Density-matrix bounds for HSP⁺ as the P–S bond stretches, (7e, 7o)

The model geometry is Cs, with these bond lengths in Å: P–S 1.97; S–H 1.37. Angle: H–S–P 100°. From there P–S is set to r = 1.7, 1.97, 2.4, 2.9, 3.3, 3.9 and 4.9 Å, the pieces moving rigidly. At each point H is the Coulomb Hamiltonian of 7 electrons in the 7 natural orbitals of a ²A′ CASSCF/cc-pVDZ solution, with 12 inner orbitals (10 a′, 2 a″) kept full. This finite model is defined by its integrals in double precision, and its lower bounds say nothing about the continuum.

Orbitals at 1.97 Å (Cs labels; main atomic weights):
1 (a′): σ(S–H); S 3p 61%, H 1s 22%
2 (a′): σ(P–S, S–H); S 3p 54%, P 3p 28%
3 (a″): π(P–S); S 3p 70%, P 3p 28%
4 (a′): P 3p
5 (a″): π*(P–S); P 3p 65%, S 3p 29%
6 (a′): σ*(P–S); P 3p 46%, S 3p 34%
7 (a′): σ*(S–H); H 1s 53%, S 3p 33%

E(r) is H's lowest doublet eigenvalue, in millihartree (mEh) from −738.529 hartree. The correlation energy will mean its depth below Φ, the high-spin determinant of these orbitals with most weight in that state. How do the lower bounds hold up along this path, and what do they prove about its shape?

Energy bounds are rounded outwards (lower ones down, upper ones up). The gaps and percentages that follow come from the printed numbers.

⟨H⟩ is linear in the one- and two-electron density matrices (the moments), so its minimum under conditions that every state obeys is a lower bound, here certified in interval arithmetic. The minimizing moments are called the optimum. With annihilators a, occupations n = a†a and their total N, ⟨B†B⟩ ≥ 0 for any linear combination B of monomials aa (D), a†a† (Q) or a†a (G). For aaa (T1) or a†aa (T2), the three-electron terms cancel in ⟨B†B + BB†⟩ ≥ 0. With S_z = S = 1/2, the sum rules are ⟨X(N↑ − 4)⟩ = ⟨X(N↓ − 3)⟩ = ⟨XS₊⟩ = 0 for X = 1 or a†a.

Full CI gives the trial state Ψ (²A′), which is numerically exact, so the gaps below are the lower bounds' own slack.
r | natural occupations | weight of Φ | correlation energy | E ≤
1.7 Å | 1.97 1.97 1.96 1.00 0.04 0.03 0.02 | 0.95 | 58.9 | −3.112
1.97 Å | 1.97 1.97 1.92 1.00 0.08 0.03 0.03 | 0.93 | 68.7 | −68.408
2.4 Å | 1.97 1.92 1.75 1.00 0.25 0.08 0.03 | 0.81 | 106 | −41.707
2.9 Å | 1.97 1.86 1.34 1.00 0.66 0.14 0.03 | 0.52 | 169 | 1.203
3.3 Å | 1.97 1.79 1.16 1.00 0.84 0.21 0.03 | 0.39 | 208 | 23.94
3.9 Å | 1.97 1.48 1.07 1.00 0.93 0.52 0.03 | 0.26 | 279 | 45.33
4.9 Å | 1.97 1.11 1.01 1.00 0.99 0.89 0.03 | 0.15 | 392 | 53.9
At 2.9 Å, 3.3 Å, 3.9 Å and 4.9 Å, Φ is a poor reference. It may lie well above the Hartree–Fock determinant, which would make the relative gaps there look smaller.

Lower bounds, with each gap as a share of the correlation energy:
r | DQ | DQG | DQG+T1 | DQG+T1+T2
1.7 Å | −215 (360%) | −13.11 (17%) | −5.54 (4.1%) | −3.289 (0.30%)
1.97 Å | −428 (523%) | −74.74 (9.2%) | −70.067 (2.4%) | −68.657 (0.36%)
2.4 Å | −699 (620%) | −51.33 (9.1%) | −45.48 (3.6%) | −42.629 (0.87%)
2.9 Å | −891 (528%) | −11.47 (7.5%) | −5.26 (3.8%) | −0.203 (0.83%)
3.3 Å | −1007 (496%) | 8.38 (7.5%) | 13.96 (4.8%) | 20.88 (1.5%)
3.9 Å | −1174 (437%) | 21.1 (8.7%) | 25.2 (7.2%) | 30.21 (5.4%)
4.9 Å | −1343 (356%) | 22.3 (8.1%) | 24.9 (7.4%) | 28.8 (6.4%)
mean seconds | 0.3 | 0.4 | 0.9 | 6.6

Next is the DQG optimum, uncertified. An eigenvalue is the least value of a condition's mean square over B with coefficients of norm 1 (– if above −10⁻⁵).
r | DQG gap | largest difference from Ψ's occupations | T1 eigenvalue | T2 eigenvalue | gap closed by T1
1.7 Å | 9.998 | 0.011 | −0.0086 | −0.013 | 76%
1.97 Å | 6.332 | 0.015 | −0.0073 | −0.0094 | 74%
2.4 Å | 9.623 | 0.023 | −0.012 | −0.020 | 61%
2.9 Å | 12.673 | 0.059 | −0.028 | −0.042 | 49%
3.3 Å | 15.56 | 0.082 | −0.038 | −0.062 | 36%
3.9 Å | 24.23 | 0.12 | −0.072 | −0.12 | 17%
4.9 Å | 31.6 | 0.10 | −0.071 | −0.11 | 8.2%

At 1.97 Å, Ψ has the leading weights |2221000⟩ 0.928, |2201200⟩ 0.026, |2111110⟩ 0.010 (digits are occupations of that point's natural orbitals, in order). The DQG optimum violates T1, for example on orbitals 1 [σ(S–H)], 2 [σ(P–S, S–H)], 3 [π(P–S)] and 7 [σ*(S–H)]. Take B₁ = a₇↑a₃↓a₂↑ and B₂ = a₇↑a₃↓a₁↑ (braces are anticommutators).
rounded mean of | Ψ | DQG
{B₁†, B₁} = n₂↑n₃↓n₇↑ + (1−n₂↑)(1−n₃↓)(1−n₇↑) = 1 − n₂↑ − n₃↓ − n₇↑ + n₂↑n₃↓ + n₂↑n₇↑ + n₃↓n₇↑ | 0.0130 | 0.0074
{B₂†, B₂} = n₁↑n₃↓n₇↑ + (1−n₁↑)(1−n₃↓)(1−n₇↑) | 0.0074 | 0.0014
{B₁†, B₂} = [n₃↓n₇↑ − (1−n₃↓)(1−n₇↑)]a†₂↑a₁↑ = −(1 − n₃↓ − n₇↑)a†₂↑a₁↑ | 0.0070 | 0.0058
In the last column the cross term's size exceeds the Cauchy–Schwarz limit √(0.0074×0.0014) = 0.0032. For B = B₁ − B₂, ⟨B†B + BB†⟩ = 0.0074 + 0.0014 − 2×0.0058 = −0.0028, against 0.0064 in Ψ. Alone, this 2×2 block gives E ≥ −74.71, closing 0.5% of the gap.

That optimum also violates T2, for example on orbitals 1 [σ(S–H)], 2 [σ(P–S, S–H)], 4 [P 3p] and 7 [σ*(S–H)]. Take B₁ = a†₄↑a₇↓a₂↓ and B₂ = a†₄↑a₇↓a₁↓.
rounded mean of | Ψ | DQG
{B₁†, B₁} = n₂↓(1−n₄↑)n₇↓ + (1−n₂↓)n₄↑(1−n₇↓) = n₄↑ − n₂↓n₄↑ + n₂↓n₇↓ − n₄↑n₇↓ | 0.0119 | 0.0110
{B₂†, B₂} = n₁↓(1−n₄↑)n₇↓ + (1−n₁↓)n₄↑(1−n₇↓) | 0.0061 | 0.0043
{B₁†, B₂} = [(1−n₄↑)n₇↓ − n₄↑(1−n₇↓)]a†₂↓a₁↓ = −(n₄↑ − n₇↓)a†₂↓a₁↓ | 0.0053 | 0.0082
In the last column the cross term's size exceeds the Cauchy–Schwarz limit √(0.0110×0.0043) = 0.0069. For B = B₁ − 2B₂, ⟨B†B + BB†⟩ = 0.0110 + 4×0.0043 − 4×0.0082 = −0.0046, against 0.0151 in Ψ. Alone, this 2×2 block gives E ≥ −74.72, closing 0.3% of the gap.

At 4.9 Å, where the DQG gap is largest in mEh, Ψ has the leading weights |2111110⟩ 0.161, |2221000⟩ 0.147, |2201200⟩ 0.142. The DQG optimum violates T1, for example on orbitals 3 [π(P–S)], 4 [P 3p] and 5 [π*(P–S)]. Take B₁ = a₄↓a₄↑a₃↑ and B₂ = a₅↑a₄↓a₄↑.
rounded mean of | Ψ | DQG
{B₁†, B₁} = n₃↑n₄↑n₄↓ + (1−n₃↑)(1−n₄↑)(1−n₄↓) = 1 − n₃↑ − n₄↑ − n₄↓ + n₃↑n₄↑ + n₃↑n₄↓ + n₄↑n₄↓ | 0.000 | 0.023
{B₂†, B₂} = n₄↑n₄↓n₅↑ + (1−n₄↑)(1−n₄↓)(1−n₅↑) | 0.000 | 0.022
{B₁†, B₂} = [n₄↑n₄↓ − (1−n₄↑)(1−n₄↓)]a†₃↑a₅↑ = −(1 − n₄↑ − n₄↓)a†₃↑a₅↑ | 0.000 | −0.073
In the last column the cross term's size exceeds the Cauchy–Schwarz limit √(0.023×0.022) = 0.022. For B = B₁ + B₂, ⟨B†B + BB†⟩ = 0.023 + 0.022 − 2×0.073 = −0.101, against 0.000 in Ψ. Alone, this 2×2 block gains next to nothing.

That optimum also violates T2, for example on orbitals 2 [σ(P–S)], 3 [π(P–S)], 5 [π*(P–S)] and 6 [σ*(P–S)]. Take B₁ = a†₃↑a₆↓a₆↑, B₂ = a†₃↑a₂↓a₂↑ and B₃ = a†₅↑a₆↓a₂↑.
rounded mean of | Ψ | DQG
{B₁†, B₁} = (1−n₃↑)n₆↑n₆↓ + n₃↑(1−n₆↑)(1−n₆↓) = n₃↑ − n₃↑n₆↑ − n₃↑n₆↓ + n₆↑n₆↓ | 0.346 | 0.401
{B₂†, B₂} = n₂↑n₂↓(1−n₃↑) + (1−n₂↑)(1−n₂↓)n₃↑ | 0.326 | 0.365
{B₃†, B₃} = n₂↑(1−n₅↑)n₆↓ + (1−n₂↑)n₅↑(1−n₆↓) | 0.054 | 0.015
{B₁†, B₂} = [(1−n₃↑) + n₃↑]a†₆↑a†₆↓a₂↓a₂↑ = a†₆↑a†₆↓a₂↓a₂↑ | −0.332 | −0.329
{B₁†, B₃} = [n₆↓ + (1−n₆↓)]a†₅↑a†₆↑a₃↑a₂↑ = a†₅↑a†₆↑a₃↑a₂↑ | −0.110 | 0.078
{B₂†, B₃} = [n₂↑ + (1−n₂↑)]a†₂↓a†₅↑a₆↓a₃↑ = a†₂↓a†₅↑a₆↓a₃↑ | 0.110 | 0.044
For B = B₁ + B₂ − B₃, the last column gives ⟨B†B + BB†⟩ = 0.401 + 0.365 + 0.015 − 2×0.329 − 2×0.078 − 2×0.044 = −0.121, against 0.062 in Ψ. Alone, this 3×3 block gains next to nothing.

One point's lower bound and another's upper bound enclose E(4.9 Å) − E(1.97 Å), which the trial energies put at 122.308.
conditions | at least | at most | width over that
DQG | 22.3 − (−68.408) = 90.708 | 53.9 − (−74.74) = 128.64 | 31%
DQG+T1 | 24.9 − (−68.408) = 93.308 | 53.9 − (−70.067) = 123.967 | 25%
DQG+T1+T2 | 28.8 − (−68.408) = 97.208 | 53.9 − (−68.657) = 122.557 | 21%
DQG proves that 1.97 Å is the lowest of these points in this orbital space, whereas DQ cannot rule out 1.7 Å, 2.4 Å, 2.9 Å, 3.3 Å, 3.9 Å or 4.9 Å.